Local energies of the spin-3/2 XX bond-alternating chain with single-ion anisotropy

Each cell n ∈ ℤ has spins aₙ and bₙ of length 3/2 (ħ = 1), and

H = Σₙ [aˣₙbˣₙ + aʸₙbʸₙ − 0.5 (bˣₙaˣₙ₊₁ + bʸₙaʸₙ₊₁) + 0.25 [(aᶻₙ)² + (bᶻₙ)²]].

Bound the ground-state energy per cell, e, by Barta's inequality with Jastrow functions.

Bounds are rounded outwards (lower ones down, upper ones and ⟨H⟩ up). Gaps come from the printed bounds.

Turning a₁, b₂, a₃, b₄, … by π about z leaves no positive off-diagonal element. The ground state is then nonnegative, so for any ψ > 0, e is an average of the local energy Hψ/ψ per cell over configurations, and at least its minimum. For spins of length s and z component m, put ψ = φ Π √binomial(2s, s + m). A step from m to m ± 1 then contributes s ∓ m in place of a square root. A pattern lists the sites in the order a₁, b₁, a₂, … and repeats. Single and double arrows are m = ±½ and ±3/2.

For φ = 1 the local energy is 1.125 on ⇑⇑, −1.625 on ⇑↑, −3.875 on ⇑↓, −5.625 on ⇑⇓ and −3.625 on ↑↓, and a search of all patterns finds nothing lower than −5.625.

For φ = Πₙ u^((aᶻₙ)² + (bᶻₙ)²), lowering aᶻₙ and raising bᶻₙ multiplies φ by u^(−2aᶻₙ + 2bᶻₙ + 2); lowering bᶻₙ and raising aᶻₙ₊₁, by u^(−2bᶻₙ + 2aᶻₙ₊₁ + 2) (with the values before the move).

pattern | local energy | at u = 14/13
⇑⇑ | 1.125 | 1.1250
⇑↑ | −1.625 | −1.6250
⇑↓ | 0.625 − 4.5u⁻² | −3.2551
⇑⇓ | 1.125 − 6.75u⁻⁴ | −3.8934
↑↑ | 0.125 − 3u² | −3.3543
↑↓ | −2.875 − 0.75u⁴ | −3.8838

Each piece of the local energy depends on at most two consecutive spins, so a configuration is a path through overlapping words, and the lowest is a cycle. The table shows a few, including the lowest from a search of them all, the pattern ⇑⇓, so e ≥ −3.8934.

A matrix-product state of bond dimension 32 gives e ≤ −3.322. Each row below optimizes one factor for every product of z components of its type and of even degree. Distances count places in the order above. The factors printed above were simplified, so a row of the same type can do better. A gap is the distance to −3.322 as a fraction of that bound's depth below the infinite-temperature energy of 0.625.

products | factors | e ≥ | gap | some lowest patterns | ⟨H⟩ in ψ | time
one site | 2 | −3.886 | 14% | ↓↑, ⇓⇑ | −2.900 | 0.02 s
pairs, distance ≤ 1 | 4 | −3.512 | 4.8% | ↑↓, ↓↑, ⇑⇑⇓⇓ | −3.186 | 0.03 s
pairs, distance ≤ 2 | 6 | −3.491 | 4.3% | ⇑⇓, ⇑⇑⇓⇓, ⇑⇓⇓⇑ | −3.215 | 0.08 s
degree ≤ 4, distance ≤ 1 | 10 | −3.500 | 4.5% | ↑↓, ↓↑, ↑↑↓↓ | −3.187 | 0.3 s
degree ≤ 4, distance ≤ 2 | 24 | −3.443 | 3.1% | ↑↓, ↓↑, ⇓⇑ | −3.239 | 1 s

So local energies and that state give −3.443 ≤ e ≤ −3.322. The lower bound comes from the optimized factors of the row “degree ≤ 4, distance ≤ 2”, by a separate certificate that is not printed. For comparison, locally translation-invariant density matrices on five spins give e ≥ −3.389 (3 s), a gap of 0.067, which is 1.8 times narrower than the 0.121 of local energies. Altogether, with those density matrices, −3.389 ≤ e ≤ −3.322.